Smearing bounds for a quantum plasma of two species

Point charges Z fill space on a rigid background of charge density −3/(4πr_s³), with Coulomb forces, in Hartree units. We bound the ground-state energy per particle, ε, at r_s = 0.15, 0.6, 2 and 20.

Species | Fixed share | Z | Mass | Statistics
A | 0.6 | 1 | 1 | Bose
B | 0.4 | 4 | 2 | Fermi, one flavour

Bounds are rounded outwards (lower ones down, upper ones up), and each species' trial energy is rounded up. Gaps come from the printed numbers.

Following Lieb and Narnhofer, smear each charge over a radius R, with a share Q(y) of it within yR. By Newton's theorem that lowers the repulsion, and with the self-energies Z²α/R added the electrostatic energy is positive. Here α = (1 + ∫₀¹Q²/y² dy)/2. The background costs ZβR²/(2r_s³) more, with β = ∫₀¹y² dQ. The best R = r_s∛(Zα/β) bounds the potential energy by −cZ^(5/3)/r_s, where c = (3/2)∛(α²β).

(a) The density ∝ y²(1 + 2y²)(1 − y⁴) has Q = (693/668)y⁵ + (495/334)y⁷ − (385/668)y⁹ − (315/334)y¹¹, so Q²/y² = (480249/446224)y⁸ + (343035/111556)y¹⁰ + (223245/223112)y¹² − (204435/55778)y¹⁴ − (1099175/446224)y¹⁶ + (121275/111556)y¹⁸ + (99225/111556)y²⁰. Then 2α = 1 + 53361/446224 + 31185/111556 + 223245/2900456 − 13629/55778 − 1099175/7585808 + 121275/2119564 + 4725/111556 = 138937722/117105911, and β = 495/668 + 385/334 − 315/668 − 3465/4342 = 1355/2171. So ∛(α/β) = 0.9832 and c ≤ 0.9051.

(b) The density ∝ y(1 + 2y) has Q = (5/13)y⁴ + (8/13)y⁵, so Q²/y² = (25/169)y⁶ + (80/169)y⁷ + (64/169)y⁸. Then 2α = 1 + 25/1183 + 10/169 + 64/1521 = 11950/10647, and β = 10/39 + 40/91 = 190/273. So ∛(α/β) = 0.9308 and c ≤ 0.9045.

(c) The density ∝ (1 + 4y)(1 − y⁶)/y has Q = (36/91)y² + (96/91)y³ − (9/91)y⁸ − (32/91)y⁹, so Q²/y² = (1296/8281)y² + (6912/8281)y³ + (9216/8281)y⁴ − (648/8281)y⁸ − (576/1183)y⁹ − (6144/8281)y¹⁰ + (81/8281)y¹⁴ + (576/8281)y¹⁵ + (1024/8281)y¹⁶. Then 2α = 1 + 432/8281 + 1728/8281 + 9216/41405 − 72/8281 − 288/5915 − 6144/91091 + 27/41405 + 36/8281 + 1024/140777 = 10614204/7742735, and β = 18/91 + 288/455 − 36/455 − 288/1001 = 2322/5005. So ∛(α/β) = 1.139 and c ≤ 0.9028.

The uniform ball has α = β = 3/5 and c = 9/10, the best of these. Here ⟨Z^(5/3)⟩ = 0.6 + 0.4 × 10.079 = 4.6316, which one radius for all would raise to ∛(⟨Z²⟩²⟨Z⟩) = ∛(7² × 2.2) = 4.7593. Ideal Fermi seas bound the kinetic energy by (0.4 × 0.28146)/r_s² = 0.11258/r_s². From above, fermions take the best of a Fermi sea and a polarized determinant of Gaussians on a bcc lattice while bosons take a Bogoliubov state or a bcc crystal of Gaussians. The species are either mixed but independent, or apart in neutral domains, and the table has each one's energy per particle.

r_s | 0.15 | 0.6 | 2 | 20
ε ≥, uniform balls of one radius | −23.56 | −6.827 | −2.114 | −0.2139
ε ≥, (a) | −22.95 | −6.675 | −2.068 | −0.2094
ε ≥, (b) | −22.93 | −6.670 | −2.067 | −0.2092
ε ≥, (c) | −22.88 | −6.657 | −2.063 | −0.2088
ε ≥, uniform balls with R ∝ ∛Z | −22.79 | −6.635 | −2.057 | −0.2082
A mixed | −1.02 (Bogoliubov) | −0.314 (Bogoliubov) | −0.105 (Bogoliubov) | −0.0202 (crystal)
B mixed | −23.13 (crystal) | −9.643 (crystal) | −3.419 (crystal) | −0.3857 (crystal)
ε ≤, mixed | −9.86 | −4.045 | −1.430 | −0.1664
A apart | −1.46 (Bogoliubov) | −0.459 (Bogoliubov) | −0.157 (Bogoliubov) | −0.0280 (crystal)
B apart | −23.61 (crystal) | −10.491 (crystal) | −3.763 (crystal) | −0.4278 (crystal)
ε ≤, apart | −10.32 | −4.471 | −1.599 | −0.1879
best gap/(0.9⟨Z^(5/3)⟩/r_s) | 45% | 31% | 22% | 9.7%